An SU(N) antiferromagnet on a graph of eight sites and 13 bonds

Each site has one of N colours A, B, …, and Pᵢⱼ swaps two sites. Enclose the lowest eigenvalue E₀ of
  (a) H = P₁₂ + 4P₁₃ + 4P₂₃ + P₂₄ + 4P₂₅ + 2P₃₅ + P₃₆ + 2P₃₇ + P₄₅ + 4P₅₇ + P₆₇ + 2P₆₈ + P₇₈, with N = 4
  (b) H = P₁₂ + P₁₃ + P₂₃ + 4P₂₄ + 4P₂₅ + 2P₃₅ + P₃₆ + 2P₃₇ + 4P₄₅ + 2P₅₇ + 2P₆₇ + P₆₈ + 4P₇₈, with N = 3
  (c) H = P₁₂ + P₁₃ + P₂₃ + 3P₂₄ + P₂₅ + P₃₅ + 3P₃₆ + P₃₇ + 4P₄₅ + 3P₅₇ + 3P₆₇ + 3P₆₈ + 4P₇₈, with N = 3

Bounds are rounded outwards (lower ones down, upper ones up). Percentages come from the rounded numbers as printed.

(a) Each swap is ±1, so E₀ ≥ −28. A group of sites is classified by Young diagrams of at most N rows, written by their row lengths. The sum of the swaps of a new site with the group equals the content of the new box, its column minus its row (Jucys and Murphy). Too few colours forbid the lowest contents. Split H into the left sides of
  P₁₂ + P₂₃ + P₂₄ + P₂₅ ≥ −3: site 2's box has content at least 1 − N = −3
  P₁₃ + P₂₃ + P₃₅ + P₃₆ + P₃₇ ≥ −3: site 3's box has content at least −3
  P₂₅ + P₃₅ + P₄₅ + P₅₇ ≥ −3: site 5's box has content at least −3
  P₃₇ + P₅₇ + P₆₇ + P₇₈ ≥ −3: site 7's box has content at least −3
  3P₁₃ + 2P₂₃ + 2P₂₅ + 2P₅₇ + 2P₆₈ ≥ −11
The shared terms add up: 3 + 1 = 4 for P₁₃; 2 + 1 + 1 = 4 for P₂₃, P₂₅, P₅₇; 1 + 1 = 2 for P₃₅, P₃₇. So E₀ ≥ −23.

For an upper bound, take the antisymmetric states of colours ABCD on sites 1, 2, 3 and 5; ABCD on sites 4, 6, 7 and 8. A swap is −1 within a group, and between groups its mean is the chance that the two colours agree. So ⟨H⟩ = −1 + 4·(−1) + 4·(−1) + 1/4 + 4·(−1) + 2·(−1) + 1/4 + 2·(1/4) + 1/4 + 4·(1/4) − 1 + 2·(−1) − 1 = −67/4 = −16.75.

Hence −23 ≤ E₀ ≤ −16.75, a gap of 26% of the trial energy's depth below the spectrum's mean (at 7).

(b) Each swap is ±1, so E₀ ≥ −29. The swaps of two new sites with a group add up to their two contents minus their own swap, which must be 1 if their boxes share a row and −1 if they share a column. Split H into the left sides of
  P₂₃ + P₂₄ + P₃₅ + P₄₅ ≥ −2: adding 2 and 5 to {3, 4} gives at least 1 − 2 − 1 from (1, 1), −1 + 0 − 1 from (2)
  P₁₂ + P₂₄ + P₂₅ ≥ −2: site 2's box has content at least −2
  (1/2)(P₃₆ + P₃₇ + P₆₈ + P₇₈) ≥ −1: adding 3 and 8 to {6, 7} gives at least 1 − 2 − 1 from (1, 1), −1 + 0 − 1 from (2)
  P₂₅ + P₃₅ + P₄₅ ≥ −2: site 5's box has content at least −2
  2(P₂₅ + P₄₅ + P₅₇) ≥ −4: site 5's box has content at least −2
  (1/2)(P₃₆ + P₆₇ + P₆₈) ≥ −1: site 6's box has content at least −2
  (3/2)(P₃₇ + P₆₇ + P₇₈) ≥ −3: site 7's box has content at least −2
  P₁₃ + 2P₂₄ + 2P₇₈ ≥ −5
Here 2 + 1 + 1 = 4 for P₂₄; 2 + 1/2 + 3/2 = 4 for P₇₈; 1 + 1 = 2 for P₃₅; 1 + 1 + 2 = 4 for P₄₅, P₂₅; 1/2 + 1/2 = 1 for P₃₆, P₆₈; 1/2 + 3/2 = 2 for P₃₇, P₆₇. So E₀ ≥ −20.

For an upper bound, take the antisymmetric states of colours AB on sites 1 and 3; ABC on sites 2, 4 and 5; ABC on sites 6, 7 and 8. So ⟨H⟩ = 1/3 − 1 + 1/3 + 4·(−1) + 4·(−1) + 2·(1/3) + 1/3 + 2·(1/3) + 4·(−1) + 2·(1/3) + 2·(−1) − 1 + 4·(−1) = −17.

Hence −20 ≤ E₀ ≤ −17, a gap of 11% of the trial energy's depth below the spectrum's mean (at 29/3). Numerically (uncertified) E₀ ≈ −17.8016, so the lower bound has 73% of the slack.

(c) Each swap is ±1, so E₀ ≥ −29. Split H into the left sides of
  P₁₂ + P₂₃ + P₂₄ ≥ −2: site 2's box has content at least −2
  P₃₆ + P₃₇ + P₆₈ + P₇₈ ≥ −2: adding 3 and 8 to {6, 7} gives at least 1 − 2 − 1 from (1, 1), −1 + 0 − 1 from (2)
  P₂₅ + P₄₅ + P₅₇ ≥ −2: site 5's box has content at least −2
  P₃₅ + P₄₅ + P₅₇ ≥ −2: site 5's box has content at least −2
  2(P₃₆ + P₆₇ + P₆₈) ≥ −4: site 6's box has content at least −2
  P₅₇ + P₆₇ + P₇₈ ≥ −2: site 7's box has content at least −2
  P₁₃ + 2P₂₄ + 2P₄₅ + 2P₇₈ ≥ −7
Here 2 + 1 = 3 for P₂₄, P₆₇; 2 + 1 + 1 = 4 for P₄₅, P₇₈; 1 + 2 = 3 for P₃₆, P₆₈; 1 + 1 + 1 = 3 for P₅₇. So E₀ ≥ −21.

For an upper bound, take the antisymmetric states of colours AB on sites 1 and 3; ABC on sites 2, 4 and 5; ABC on sites 6, 7 and 8. So ⟨H⟩ = 1/3 − 1 + 1/3 + 3·(−1) − 1 + 1/3 + 3·(1/3) + 1/3 + 4·(−1) + 3·(1/3) + 3·(−1) + 3·(−1) + 4·(−1) = −47/3 ≤ −15.6666.

Hence −21 ≤ E₀ ≤ −15.6666, a gap of 21% of the trial energy's depth below the spectrum's mean (at 29/3). Numerically E₀ ≈ −17.2065, so the lower bound has 71% of the slack.